Klein–Gordon levels of a spinless particle in the Gaussian well, from both sides

In the continuum in two dimensions (ħ = c = 1, unit mass), (E − V)²ψ = (1 − ∇²)ψ with V = −0.8e^(−0.1r²). Bound the lowest positive E for m = 0 and |m| = 1. Errors are relative to the binding energy 1 − E.

Bounds are rounded outwards (lower ones down, upper ones up). Errors come from the printed numbers.

In each sector, and for any φ(r), completing a square gives 1 − ∇² ≥ M = 1 + φ′ + (2|m| + 1)φ/r − φ². A solution needs (E − V)² ≥ M somewhere, and V ≤ 0, so E ≥ inf L with L = V + √M. From above, a trial energy E < 1 is at or above the level once ⟨(E − V)²⟩ ≥ 1 + ⟨p²⟩ in some state, so any reduced radial function u gives E ≤ ⟨V⟩ + √(1 + ⟨p²⟩ − ⟨V²⟩ + ⟨V⟩²). From a simple start, and with coefficients from convex optimization, each step adds the term that does best and can be rounded and proved in interval arithmetic, with near ties going to the shorter formula. A few of the others, picked by rank, are compared with it, using unrounded and uncertified optima. The tables give L at a few radii, the lower bound's error, and the time to round and prove it. Errors are measured from the middle of a validated node count's interval.

Take m = 0.
1. With φ = 0.4, M = 0.4/r + 0.84 and L ≥ 0.388, tightest at r ≈ 1.1.
2. Adding r/(25 + r²) removes 95% of the error. That gain would be 92% as large with r e^(−0.2r) and 28% with e^(−2r). With φ = 0.02 + 8.95r/(25 + r²), M = 0.02/r + 0.9996 + 17.9/(25 + r²) − 0.358r/(25 + r²) − 98.0025r²/(25 + r²)² and L ≥ 0.5206, tightest at r ≈ 0.90.
3. Adding r/√(25 + r²) removes 92% of the error. That gain would be 79% as large with e^(−0.2r) and 25% with e^(−0.5r). With φ = 0.0003 + 11.6r/(25 + r²) − 0.4228r/√(25 + r²), M = 0.0003/r + 0.99999991 − 0.8456/√(25 + r²) + 0.00025368r/√(25 + r²) + 23.2/(25 + r²) − 0.00696r/(25 + r²) − 0.17875984r²/(25 + r²) + 10.23176r²/(25 + r²)^(3/2) − 157.76r²/(25 + r²)² and L ≥ 0.52646, tightest at r ≈ 0.65 and 2.6.
A node count gives 0.5269776 < E < 0.5269777.
step | L(0.2) | L(0.64) | L(1.4) | L(2.3) | L(4) | error | time
1 | 0.888 | 0.442 | 0.403 | 0.536 | 0.808 | 29% | 10 ms
2 | 0.5468 | 0.5221 | 0.5235 | 0.5321 | 0.5266 | 1.3% | 50 ms
3 | 0.52679 | 0.52647 | 0.52664 | 0.52657 | 0.53532 | 0.11% | 0.1 s
u = √r e^(−0.54r) has ⟨p²⟩ = 0.2916, ⟨V⟩ ≈ −0.5616 and ⟨V²⟩ ≈ 0.3609, so the root is about 1.1163 and E ≤ 0.555 (5.9%). u = √r e^(−1.15√(r² + 9)) has ⟨p²⟩ ≈ 0.3000571, ⟨V⟩ ≈ −0.6014524 and ⟨V²⟩ ≈ 0.3883742, so the root is about 1.1284626 and E ≤ 0.527011 (0.0071%). The Schrödinger level, near 0.5484 with its rest mass, is too high by about 4.5%.

Take |m| = 1.
1. With φ = 0.7, M = 2.1/r + 0.51 and L ≥ 0.712, tightest at r ≈ 2.0 and ∞.
2. Adding r e^(−0.2r) removes 85% of the error. That gain would be 98% as large with r/(25 + r²). The constant drops out. With φ = 0.479r e^(−0.2r), M = 1 + 1.916e^(−0.2r) − 0.0958r e^(−0.2r) − 0.229441r²e^(−0.4r) and L ≥ 0.783, tightest at r ≈ 1.8 and 6.8.
3. Adding r/(2 + r) removes 61% of the error. That gain would be 39% as large with r/√(100 + r²). With φ = 0.71r e^(−0.2r) − 0.605r/(2 + r), M = 1 + 2.84e^(−0.2r) − 0.142r e^(−0.2r) − 2.42/(2 + r) − 0.5041r²e^(−0.4r) + 0.8591r²e^(−0.2r)/(2 + r) + 0.605r/(2 + r)² − 0.366025r²/(2 + r)² and L ≥ 0.7909, tightest at r ≈ 1.8 and 5.4.
A node count gives 0.795869 < E < 0.795870.
step | L(0.6) | L(1.4) | L(2.3) | L(3.5) | L(6) | error | time
1 | 1.231 | 0.760 | 0.722 | 0.819 | 0.906 | 41% | 20 ms
2 | 0.836 | 0.788 | 0.788 | 0.810 | 0.787 | 6.3% | 40 ms
3 | 0.8124 | 0.7934 | 0.7931 | 0.8007 | 0.7937 | 2.4% | 90 ms
u = r^(3/2) e^(−0.7r) has ⟨p²⟩ = 0.49, ⟨V⟩ ≈ −0.3930 and ⟨V²⟩ ≈ 0.2019, so the root is about 1.2011 and E ≤ 0.809 (6.4%). u = r^(3/2) e^(−1.04√(r² + 6.25)) has ⟨p²⟩ ≈ 0.522079, ⟨V⟩ ≈ −0.422913 and ⟨V²⟩ ≈ 0.215081, so the root is about 1.218956 and E ≤ 0.79605 (0.088%).

Without the node counts, the best bounds above put the step from one of these levels to the next between 0.2638 and 0.2696.